BC¹⁰⁺ at a bond length of 0.3: bounding the mean distance from the nucleus of charge 6 from both sides by a moment bootstrap

An electron moves around two fixed nuclei on the z axis: A, of charge 6, at z = −0.15, and B, of charge 5, at z = 0.15. Its distances are a from A and b from B. E is the ground-state energy. In atomic units, without the constant Coulomb energy between A and B,
  H = −∇²/2 + V, with V = −6/a − 5/b.
Take it as known from a trial state that E ≤ −36.5686. The trial state's other means are not bounds, however. The task is to bound the mean distance from the nucleus of charge 6 in the exact state, without a basis set.

The configurations are |a − b| ≤ 0.3 ≤ a + b. Let c = (a² + b² − 0.09)/(2ab), the cosine of the angle between the directions to A and B. The lowest state is unique and has no nodes, so it is a function of a and b. With Δ = ∇²,
  |∇a|² = 1, |∇b|² = 1, ∇a·∇b = c, Δa = 2/a, Δb = 2/b.
The quantity to bound is the mean of O = a. In the trial state, which comes from a large variational calculation, this mean is about 0.249 (computed).

Let ψ be the lowest state, ⟨X⟩ the mean of X with weight |ψ|², and g = ∇ ln ψ. For any function f, ⟨f(H − E)⟩ = 0, which after integrating by parts reads
  ⟨f|g|²/2 + f(V − E) − Δf/4⟩ = 0.
For any vector field Y, integrating by parts gives
  ⟨Y·g + div Y/2⟩ = 0,
where div(h∇v) = ∇h·∇v + hΔv. Here Y and ∇f must stay bounded near the charges, have no jumps, and grow at most like a power, so that no boundary term is left. The bootstrap keeps a few of these identities, forgets that they come from a wave function, and allows any probability distribution of the configuration and of g that satisfies them. The bound is the most extreme mean of any allowed distribution. An identity that this distribution already satisfies can't improve it alone. One that it violates may not either, if other distributions tie with it. To prove a bound, add the identities with multipliers, so that f and Y become sums. Completing the square in g gives
  ⟨f(V − E) − Δf/4 + div Y/2 − |Y|²/(2f)⟩ ≤ 0, provided that f ≥ 0.
As f ≥ 0, this stays true with E raised to −36.5686. Call the function in these brackets U. Then if O + U ≥ C everywhere, ⟨O⟩ ≥ C, and if O − U ≤ C everywhere, ⟨O⟩ ≤ C. “Proved” means that this was verified rigorously for all configurations by Bernstein subdivision. Proved bounds are rounded outwards. Limits are for ε → 0⁺, and a vanishing probability can still add to a mean that is large there. The distributions are rounded, so they meet even the kept identities only to within about 3% of their terms.

Each round scans a list of 27 simple identities for single additions, taking each f with its matching Y. It also looks for groups, by adding all the identities up to some degree and, if they gain, dropping the least useful in turn. It sets aside additions that gain too little, are numerically doubtful, or would bring more than 6 new identities or 14 in all. Of the rest it keeps the one with the largest estimate of ln(old gap/new gap)/(n + 1), even if another has a better bound. Here n is the number of identities added, and the gap is to the trial state's mean of O. Any other additions shown are picked afterwards, and only if their bounds are worse and don't nearly tie. The tests on the distributions also come afterwards, and play no part in the choice.

First the lower bound. Start with (1), (2) and (3):
  (1) f = 1: ⟨|g|²⟩/2 − 6⟨1/a⟩ − 5⟨1/b⟩ − E = 0.
  (2) Y = ∇a: ⟨∇a·g⟩ + ⟨1/a⟩ = 0.
  (3) Y = ∇b: ⟨∇b·g⟩ + ⟨1/b⟩ = 0.
With f = 0.0004 and Y = 0.005∇a + 0.002∇b, ⟨O⟩ ≥ 0.055 is proved.
The allowed distribution with the smallest ⟨O⟩ is about this one (computed), which no wave function has:
  probability 1 at a = 0.056, b = 0.356 (on the axis, on the side of A), with g = −12.5∇a − 5∇b
  probability 15ε at a = 0.3 + ε, b = ε (at B), with g = −12.5∇a − 5∇b

Round 1. Some of the candidate identities, tested on this distribution with E = −36.5686:
  (4) f = b: ⟨b|g|²⟩/2 − ⟨1/b⟩/2 − 5 − 6⟨b/a⟩ − E⟨b⟩ = 0.
    Here the left side is 54.5 − 8.9 − 5.0 − 38.1 + 13.0 ≈ 15.5.
  (5) Y = b∇a: ⟨b∇a·g⟩ + ⟨b/a⟩ + ⟨c⟩/2 = 0.
    Here the left side is −6.23 + 6.36 + 0.50 ≈ 0.63.
  (6) Y = b∇b: ⟨b∇b·g⟩ + 3/2 = 0.
    Here the left side is −6.23 + 1.50 ≈ −4.73.
  (7) f = a: ⟨a|g|²⟩/2 − ⟨1/a⟩/2 − 6 − 5⟨a/b⟩ − E⟨a⟩ = 0.
    Here the left side is 8.6 − 8.9 − 6.0 − 23.3 + 2.0 ≈ −27.6.
  (8) Y = a∇a: ⟨a∇a·g⟩ + 3/2 = 0.
    Here the left side is −0.98 + 1.50 ≈ 0.52.
  (9) Y = a∇b: ⟨a∇b·g⟩ + ⟨a/b⟩ + ⟨c⟩/2 = 0.
    Here the left side is −0.98 + 4.66 + 0.50 ≈ 4.18.
  (10) f = b²: ⟨b²|g|²⟩/2 − 3/2 − 6⟨b²/a⟩ − 5⟨b⟩ − E⟨b²⟩ = 0.
    Here the left side is 19.4 − 1.5 − 13.6 − 1.8 + 4.6 ≈ 7.1.
  (11) Y = b²∇a: ⟨b²∇a·g⟩ + ⟨b²/a⟩ + ⟨bc⟩ = 0.
    Here the left side is −2.22 + 2.26 + 0.36 ≈ 0.40.
  (12) Y = b²∇b: ⟨b²∇b·g⟩ + 2⟨b⟩ = 0.
    Here the left side is −2.22 + 0.71 ≈ −1.51.
Adding identities to those kept so far would give (computed):
  (4), (5) and (6): ⟨O⟩ ≥ 0.186
  (4), (5) and (7): ⟨O⟩ ≥ 0.192
  (7), (8) and (9): ⟨O⟩ ≥ 0.126
  (10), (11) and (12): ⟨O⟩ ≥ 0.130
Keep (4), (5) and (7). Leaving one of them out would give, for example (computed):
  (4) and (5) alone: ⟨O⟩ ≥ 0.159
  (4) and (7) alone: ⟨O⟩ ≥ 0.092
With f = 0.0061 − 0.009a + 0.026b and Y = (0.014 + 0.23b)∇a + 0.033∇b, ⟨O⟩ ≥ 0.189 is proved.
The allowed distribution with the smallest ⟨O⟩ is about this one (computed), which no wave function has:
  probability 0.47 at a = 0.112, b = 0.412 (on the axis, on the side of A), with g = −6.88∇a − 2.09∇b
  probability 0.23 at a = 0.15, b = 0.15 (between A and B, in the midplane), with g = −5.61∇a − 3.82∇b
  probability 0.16 at a = 0.398, b = 0.098 (on the axis, on the side of B), with g = −7.21∇a − 6.51∇b
  probability 0.14 at a = 0.215, b = 0.085 (between A and B, on the side of B), with g = −5.26∇a − 5.18∇b
  probability 0.012ε at a = 1/ε + 0.3, b = 1/ε (far away, on the axis, on the side of B), with g = −13.5∇a

Round 2. Some of the candidate identities, tested on this distribution with E = −36.5686:
  (13) f = ab: ⟨ab|g|²⟩/2 − ⟨a/b⟩/2 − ⟨b/a⟩/2 − 5⟨a⟩ − 6⟨b⟩ − ⟨c⟩/2 − E⟨ab⟩ = 0.
    Here the left side tends to +∞.
  (14) Y = ab∇a: ⟨ab∇a·g⟩ + 3⟨b⟩/2 + ⟨ac⟩/2 = 0.
    Here the left side tends to −∞.
  (15) Y = ab∇b: ⟨ab∇b·g⟩ + 3⟨a⟩/2 + ⟨bc⟩/2 = 0.
    Here the left side tends to −∞.
  (6) as above.
    Here the left side is −2.05 + 1.50 ≈ −0.55.
  (8) as above.
    Here the left side is −1.57 + 1.50 ≈ −0.07.
  (9) as above.
    Here the left side is −1.44 + 1.36 + 0.13 ≈ 0.05.
Adding identities to those kept so far would give (computed):
  (13), (14) and (15): ⟨O⟩ ≥ 0.195
  (6): ⟨O⟩ ≥ 0.205
  (8): no gain (meaning under about 1% of what is left to gain)
  (9): no gain
Keep (6). With f = 0.01315 − 0.0086a + 0.037b and Y = (0.024 + 0.4b)∇a + (0.08 − 0.06b)∇b, ⟨O⟩ ≥ 0.203 is proved.
The allowed distribution with the smallest ⟨O⟩ is about this one (computed), which no wave function has:
  probability 0.71 at a = 0.122, b = 0.317 (on the side of A), with g = −6.33∇a − 2.56∇b
  probability 0.17 at a = 0.416, b = 0.116 (on the axis, on the side of B), with g = −5.08∇a − 5.27∇b
  probability 0.12 at a = 0.215, b = 0.085 (between A and B, on the side of B), with g = −4.01∇a − 5.18∇b
  probability 0.021ε at a = 1/ε, b = 1/ε + 0.3 (far away, on the axis, on the side of A), with g = −14.1∇a + 2.1∇b

Round 3. Some of the candidate identities, tested on this distribution with E = −36.5686:
  (13) as above.
    Here the left side tends to +∞.
  (14) as above.
    Here the left side tends to −∞.
  (15) as above.
    Here the left side tends to −∞.
  (8) as above.
    Here the left side is −1.57 + 1.50 ≈ −0.07.
  (16) f = a²: ⟨a²|g|²⟩/2 − 3/2 − 5⟨a²/b⟩ − 6⟨a⟩ − E⟨a²⟩ = 0.
    Here the left side tends to +∞.
  (17) Y = a²∇b: ⟨a²∇b·g⟩ + ⟨a²/b⟩ + ⟨ac⟩ = 0.
    Here the left side tends to −∞.
  (18) Y = a²∇a: ⟨a²∇a·g⟩ + 2⟨a⟩ = 0.
    Here the left side tends to −∞.
  (9) as above.
    Here the left side is −1.42 + 1.19 + 0.14 ≈ −0.09.
Adding identities to those kept so far would give (computed):
  (13), (14) and (15): ⟨O⟩ ≥ 0.212
  (8): ⟨O⟩ ≥ 0.209
  (9): ⟨O⟩ ≥ 0.209
  (16), (17) and (18): ⟨O⟩ ≥ 0.223
Keep (16), (17) and (18). Leaving one of them out would give, for example (computed):
  (16) and (17) alone: ⟨O⟩ ≥ 0.213
  (16) and (18) alone: ⟨O⟩ ≥ 0.215
With f = 0.0162 − 0.0176a + 0.0225b + 0.004a² and Y = (0.051 + 0.26b − 0.13a²)∇a + (0.063 − 0.06b + 0.1a²)∇b, ⟨O⟩ ≥ 0.221 is proved.
The allowed distribution with the smallest ⟨O⟩ is about this one (computed), which no wave function has:
  probability 0.678 at a = 0.165, b = 0.304 (on the side of A), with g = −6.25∇a − 2.35∇b
  probability 0.21 at a = 0.28, b = 0.09 (on the side of B), with g = −4.72∇a − 4.81∇b
  probability 0.076 at a = 0.44, b = 0.67 (on the side of A), with g = −8.23∇a − 1.7∇b
  probability 0.036 at a = 0.51, b = 0.21 (on the axis, on the side of B), with g = −5.53∇a − 5.88∇b
  probability 1.7ε at a = ε, b = 0.3 + ε (at A), with g = −5.62∇a − 1.96∇b

Round 4. Some of the candidate identities, tested on this distribution with E = −36.5686:
  (9) as above.
    Here the left side is −1.26 + 1.16 + 0.15 ≈ 0.05.
  (8) as above.
    Here the left side is −1.57 + 1.50 ≈ −0.07.
  (14) as above.
    Here the left side is −0.523 + 0.425 + 0.039 ≈ −0.059.
Adding identities to those kept so far would give (computed):
  (9): ⟨O⟩ ≥ 0.2241
  (8): ⟨O⟩ ≥ 0.2304
  (14): ⟨O⟩ ≥ 0.2243
Keep (8). With f = 0.02835 − 0.06a + 0.0128b + 0.025a² and Y = (0.104 − 0.26a + 0.2b + 0.1a²)∇a + (0.079 − 0.09b − 0.06a²)∇b, ⟨O⟩ ≥ 0.2296 is proved.

Now the upper bound. Start with (1), (2) and (3).
No bound is found with these alone, so the search first adds (7) and (9).
With f = 0.0005 + 0.0449a and Y = 0.0343∇a + (0.24a − 0.002)∇b, ⟨O⟩ ≤ 0.304 is proved.
The allowed distribution with the largest ⟨O⟩ is about this one (computed), which no wave function has:
  probability 0.9 at a = 0.123, b = 0.423 (on the axis, on the side of A), with g = −5.7∇a − 4.57∇b
  probability 0.1 at a = 0.026, b = 0.274 (between A and B, on the side of A), with g = −20.6∇a − 2.5∇b
  probability 4.8ε at a = 0.3 + ε, b = ε (at B), with g = −2.46∇a − 5.01∇b
  probability 0.19ε at a = 1/ε, b = 1/ε + 0.3 (far away, on the axis, on the side of A), with g = −5.35∇b

Round 1. Some of the candidate identities, tested on this distribution with E = −36.5686:
  (4) as above.
    Here the left side is 27.3 − 3.6 − 5.0 − 24.9 + 21.9 ≈ 15.7.
  (5) as above.
    Here the left side is −5.42 + 4.15 + 0.40 ≈ −0.87.
  (6) as above.
    Here the left side is −4.43 + 1.50 ≈ −2.93.
  (13) as above.
    Here the left side tends to +∞.
  (14) as above.
    Here the left side tends to −∞.
  (15) as above.
    Here the left side tends to −∞.
  (8) as above.
    Here the left side is −2.20 + 1.50 ≈ −0.70.
  (16) as above.
    Here the left side tends to +∞.
  (17) as above.
    Here the left side tends to −∞.
  (18) as above.
    Here the left side tends to −∞.
Adding identities to those kept so far would give (computed):
  (4), (5) and (6): ⟨O⟩ ≤ 0.276
  (13), (14) and (15): ⟨O⟩ ≤ 0.291
  (6): ⟨O⟩ ≤ 0.291
  (8): ⟨O⟩ ≤ 0.284
  (16), (17) and (18): ⟨O⟩ ≤ 0.271
Keep (16), (17) and (18). Leaving one of them out would give, for example (computed):
  (16) and (17) alone: ⟨O⟩ ≤ 0.277
  (16) and (18) alone: ⟨O⟩ ≤ 0.288
With f = 0.00053 + 0.023a + 0.055a² and Y = (0.017 + 0.17a²)∇a + (0.002 + 0.11a + 0.3a²)∇b, ⟨O⟩ ≤ 0.272 is proved.
The allowed distribution with the largest ⟨O⟩ is about this one (computed), which no wave function has:
  probability 0.6 at a = 0.35, b = 0.65 (on the axis, on the side of A), with g = −2.47∇a − 5.04∇b
  probability 0.31 at a = 0.18, b = 0.12 (between A and B, on the side of B), with g = −3.49∇a − 4.89∇b
  probability 0.09 at a = 0.048, b = 0.348 (on the axis, on the side of A), with g = −9.88∇a − 4.53∇b
  probability 2.4ε at a = 0.3 + ε, b = ε (at B), with g = −2.61∇a − 5.01∇b

Round 2. Some of the candidate identities, tested on this distribution with E = −36.5686:
  (8) as above.
    Here the left side is −1.56 + 1.50 ≈ −0.06.
  (6) as above.
    Here the left side is −3.43 + 1.50 ≈ −1.93.
Adding identities to those kept so far would give (computed):
  (8): ⟨O⟩ ≤ 0.2704
  (6): ⟨O⟩ ≤ 0.2599
Keep (6). With f = 0.00644 + 0.0181a + 0.077a² and Y = (0.048 + 0.15a²)∇a + (0.013 + 0.12a − 0.02b + 0.5a²)∇b, ⟨O⟩ ≤ 0.2602 is proved.
The allowed distribution with the largest ⟨O⟩ is about this one (computed), which no wave function has:
  probability 0.858 at a = 0.248, b = 0.281 (on the side of A), with g = −3.65∇a − 4.33∇b
  probability 0.076 at a = 0.04, b = 0.27 (on the side of A), with g = −6.62∇a − 1.8∇b
  probability 0.066 at a = 0.67, b = 0.37 (on the axis, on the side of B), with g = −2.17∇a − 5.84∇b
  probability 1.7ε at a = 0.3 + ε, b = ε (at B), with g = −3.27∇a − 5∇b

Round 3. Some of the candidate identities, tested on this distribution with E = −36.5686:
  (8) as above.
    Here the left side is −1.48 + 1.50 ≈ 0.02.
  (5) as above.
    Here the left side is −1.56 + 1.52 + 0.16 ≈ 0.12.
  (14) as above.
    Here the left side is −0.447 + 0.429 + 0.060 ≈ 0.042.
  (13) as above.
    Here the left side is 1.84 − 0.70 − 0.76 − 1.30 − 1.72 − 0.16 + 2.81 ≈ 0.01.
  (15) as above.
    Here the left side is −0.467 + 0.390 + 0.048 ≈ −0.029.
Adding identities to those kept so far would give (computed):
  (8): no gain
  (5): ⟨O⟩ ≤ 0.2581
  (14): ⟨O⟩ ≤ 0.2596
  (13), (14) and (15): ⟨O⟩ ≤ 0.2537
Keep (13), (14) and (15). Leaving one of them out would give, for example (computed):
  (13) and (14) alone: ⟨O⟩ ≤ 0.2581
  (13) and (15) alone: ⟨O⟩ ≤ 0.2551
With f = 0.01382 + 0.0416a + 0.0755a² − 0.047ab and Y = (0.09715 + 0.1a² + 0.1ab)∇a + (0.0243 + 0.3a − 0.01b + 0.5a² − 0.5ab)∇b, ⟨O⟩ ≤ 0.254 is proved.
One more round was tried, but did not end in a better proved bound.

Together, 0.2296 ≤ ⟨O⟩ ≤ 0.254.